The anatomy of a DQG certificate for quintet CrSi at 2.8 Å, (10e, 10o)

The bond is stretched from 2.35 to 2.8 Å. H is the Coulomb Hamiltonian of 10 electrons in the 10 natural orbitals of a ⁵A₂ CASSCF/cc-pVDZ solution, with 14 inner orbitals (8 a₁, 3 b₁, 3 b₂) kept full. This finite model is defined by its integrals in double precision, and its lower bounds say nothing about the continuum.

Orbitals (C2v labels; main atomic weights; outer means beyond the valence shells):
1 (a₁): Si 3sσ
2 (b₁), 3 (b₂): π; Cr 3d 52%, Si 3p 47%
4 (a₁): σ; Cr 3d 54%, Si 3p 40%
5 (a₁), 6 (a₂): Cr 3dδ
7 (a₁): σ*; Cr 3d 44%, Si 3p 37%
8 (b₁), 9 (b₂): π*; Si 3p 51%, Cr 3d 47%
10 (a₁): partly outer σ

The determinant Φ with occupations |2221111000⟩ and unpaired spins up lies at −1331.8536 hartree. E is H's lowest quintet eigenvalue, in millihartree (mEh) from there, and −E will be called the correlation energy. Which spin and symmetry blocks of the D, Q and G conditions carry the lower bound, and which squares hold its slack?

Energy bounds are rounded outwards (lower ones down, upper ones up). The gaps and percentages that follow come from the printed numbers, except the channels' shares in Φ and Ψ, which are rounded to add up to 100%.

⟨H⟩ is linear in the one- and two-electron density matrices (the moments), so its minimum under conditions that every state obeys is a lower bound, here certified in interval arithmetic. The minimizing moments are called the optimum. With annihilators a, occupations n = a†a and their total N, ⟨B†B⟩ ≥ 0 for any linear combination B of monomials aa (D), a†a† (Q) or a†a (G). For aaa (T1) or a†aa (T2), the three-electron terms cancel in ⟨B†B + BB†⟩ ≥ 0. T2′ is ⟨B†B + CC†⟩ ≥ 0, where C is of type a†aa and B adds single annihilators to it. The moments are averaged over the quintet (Φ's and Ψ's below, too), and obey the sum rules ⟨S²⟩ = 6 and ⟨X(N − 10)⟩ = 0 for X = 1 or a†a. So the 10 electrons form 12 singlet and 33 triplet pairs, as do the 10 holes. The singlet operators are P(p,q) = (a_p↑a_q↓ + a_q↑a_p↓)/√2, P(p,p) = a_p↑a_p↓ and C(p,q) = (a†_p↑a_q↑ + a†_p↓a_q↓)/√2, and the triplets are represented by R(p,q) = a_p↑a_q↑ and M(p,q) = a†_p↑a_q↓. Each condition thus splits into a singlet and a triplet channel, which are matrices with a row for each operator.

Full CI (3,135 ⁵A₂ functions) gives a state Ψ with the leading weights |2221111000⟩ 0.132, |2111111110⟩ 0.118, |2121111100⟩ 0.093, |2211111010⟩ 0.093, |2021111200⟩ 0.071, |2201111020⟩ 0.071 and occupations 1.971, 1.158, 1.158, 1.035, 1.000, 1.000, 0.964, 0.842, 0.842, 0.030. With such a weight, Φ may lie well above the Hartree–Fock determinant, which would make relative gaps look smaller. Another quintet lies only about 16 mEh higher, so an optimum may resemble a mixture of states more than Ψ. Ψ proves E ≤ −374.54 and is numerically exact, so a lower bound's gap to that is its own slack. DQG gives E ≥ −408.3 in 0.3 s, a gap of 33.76 mEh, or 9.0% of the correlation energy.

The multipliers found write H − L = Σ w B†B, with L the bound and w ≥ 0 in mEh, up to the sum rules and the spin average. So in Φ the squares add up to −L = 408.3 mEh. These are the largest, with the leading terms of each normalized B (all such details are uncertified).
block | terms of B that annihilate Φ | its other terms | w | ⟨B†B⟩ in Φ | product
G singlet A₁ | 0.35 C(2,8) − 0.35 C(3,9) − 0.28 C(4,7) + … | −0.32 C(1,1) + 0.32 C(5,5) + 0.32 C(6,6) + 0.29 C(8,2) − 0.29 C(9,3) + … | 1472 | 0.17 | 250
G singlet B₁ | 0.38 C(5,8) − 0.38 C(6,9) + 0.30 C(2,5) + … | 0.32 C(5,2) + 0.32 C(6,3) + 0.26 C(8,5) − 0.26 C(9,6) − 0.23 C(4,2) + … | 68.4 | 0.21 | 14.4
G singlet B₂ | 0.38 C(5,9) + 0.38 C(6,8) + 0.30 C(2,6) + … | −0.32 C(5,3) + 0.32 C(6,2) + 0.26 C(8,6) + 0.26 C(9,5) − 0.23 C(4,3) + … | 68.4 | 0.21 | 14.4
D singlet A₁ | 0.49 P(8,8) − 0.49 P(9,9) − 0.34 P(2,8) + … | 0.37 P(2,2) − 0.37 P(3,3) + … | 44.4 | 0.28 | 12.4
That is 71% of the sum.

In Ψ they add up to the gap, and the bound would be exact if every B annihilated Ψ. These are the largest there.
block | terms of B that annihilate Φ | its other terms | w | ⟨B†B⟩ in Ψ | product
G triplet A₁ | 0.86 M(10,10) − 0.25 M(7,10) + 0.23 M(8,8) + … | 0.07 M(5,5) + 0.07 M(6,6) − 0.06 M(7,4) − 0.06 M(4,7) + 0.03 M(7,7) + … | 147 | 0.033 | 4.85
G singlet A₁ | 0.35 C(2,8) − 0.35 C(3,9) − 0.28 C(4,7) + … | −0.32 C(1,1) + 0.32 C(5,5) + 0.32 C(6,6) + 0.29 C(8,2) − 0.29 C(9,3) + … | 1472 | 0.0025 | 3.68
G triplet A₁ | 0.94 M(1,10) + … | −0.13 M(4,4) − 0.11 M(4,7) − 0.11 M(7,4) − 0.10 M(7,7) − 0.06 M(8,2) + … | 263 | 0.011 | 2.89
G triplet A₁ | 0.78 M(1,1) − 0.34 M(4,10) − 0.27 M(1,4) + … | 0.05 M(10,7) + 0.05 M(4,1) + 0.04 M(10,4) − 0.03 M(7,4) − 0.02 M(7,7) + … | 198 | 0.014 | 2.77
That is 42% of the sum.

Each channel's share of those two sums, over all its squares before rounding, and the bound without it:
channel | rows | in Φ | in Ψ | E ≥ without it | factor on the gap
D singlet | 55 | 20% | 5% | −425.9 | ×1.52
D triplet | 45 | < 1% | 2% | −408.8 | ×1.01
Q singlet | 55 | 5% | 21% | −426.7 | ×1.55
Q triplet | 45 | < 1% | < 1% | −408.3 | ×1.00
G singlet | 100 | 72% | 36% | −5100 | ×140
G triplet | 100 | 3% | 36% | −424.2 | ×1.47

Without the G singlet, the optimum violates G, for example on orbitals 2, 3 [π] and 8, 9 [π*]. Take B₁ = a†₃↓a₉↓ and B₂ = a†₂↑a₈↑.
rounded mean of | Ψ | optimum
B₁†B₁ = (1−n₃↓)n₉↓ = n₉↓ − n₃↓n₉↓ | 0.278 | −0.152
B₂†B₂ = (1−n₂↑)n₈↑ = n₈↑ − n₂↑n₈↑ | 0.278 | −0.152
B₁†B₂ = a†₉↓a₃↓a†₂↑a₈↑ = −a†₂↑a†₉↓a₈↑a₃↓ | 0.084 | 0.436
The last column's −0.152 for B₁ is already impossible, and the cross term makes it worse. For B = B₁ − B₂, ⟨B†B⟩ = −0.152 − 0.152 − 2×0.436 = −1.176, against 0.388 in Ψ.

Without the Q singlet, the optimum violates Q, for example on orbital 4 [σ]. For B = a†₄↑a†₄↓, B†B = (1−n₄↑)(1−n₄↓) = 1 − n₄↑ − n₄↓ + n₄↑n₄↓ has the mean 0.107 in Ψ, but −0.023 in that optimum.

Without the D singlet, the optimum violates D, for example on orbitals 2 [π] and 8 [π*]. Take B₁ = a₂↓a₂↑ and B₂ = a₈↓a₈↑.
rounded mean of | Ψ | optimum
B₁†B₁ = n₂↑n₂↓ | 0.365 | 0.348
B₂†B₂ = n₈↑n₈↓ | 0.207 | 0.154
B₁†B₂ = a†₂↑a†₂↓a₈↓a₈↑ | −0.275 | −0.348
For B = B₁ + B₂, the last column gives ⟨B†B⟩ = 0.348 + 0.154 − 2×0.348 = −0.194, against 0.022 in Ψ.

Without the G triplet, the optimum violates G, for example on orbitals 8, 9 [π*]. Take B₁ = a†₉↑a₉↓ and B₂ = a†₈↑a₈↓.
rounded mean of | Ψ | optimum
B₁†B₁ = (1−n₉↑)n₉↓ = n₉↓ − n₉↑n₉↓ | 0.214 | −0.032
B₂†B₂ = (1−n₈↑)n₈↓ = n₈↓ − n₈↑n₈↓ | 0.214 | −0.032
B₁†B₂ = a†₉↓a₉↑a†₈↑a₈↓ = a†₈↑a†₉↓a₉↑a₈↓ | −0.017 | −0.164
The last column's −0.032 for B₁ is already impossible, and the cross term makes it worse. For B = B₁ + B₂, ⟨B†B⟩ = −0.032 − 0.032 − 2×0.164 = −0.392, against 0.394 in Ψ.

Dropping a single symmetry block of G gives these lower bounds, and factors on the gap.
symmetry | rows | singlet | triplet
A₁ | 34 | −5093 (×140) | −424.1 (×1.47)
A₂ | 18 | −437.0 (×1.85) | −408.3 (×1.00)
B₁ | 24 | −441.8 (×1.99) | −408.4 (×1.00)
B₂ | 24 | −441.8 (×1.99) | −408.4 (×1.00)

Adding three-index channels to DQG, one at a time:
added | rows | E ≥ | gap closed | seconds
T1 doublet | 330 | −394.34 | 41% | 0.9
T1 quartet | 120 | −406.9 | 4.1% | 0.4
T2′ doublet | 1010 | −380.00 | 84% | 6.6
T2′ quartet | 450 | −401.5 | 20% | 0.9
all four | 1910 | −379.13 | 86% | 7.7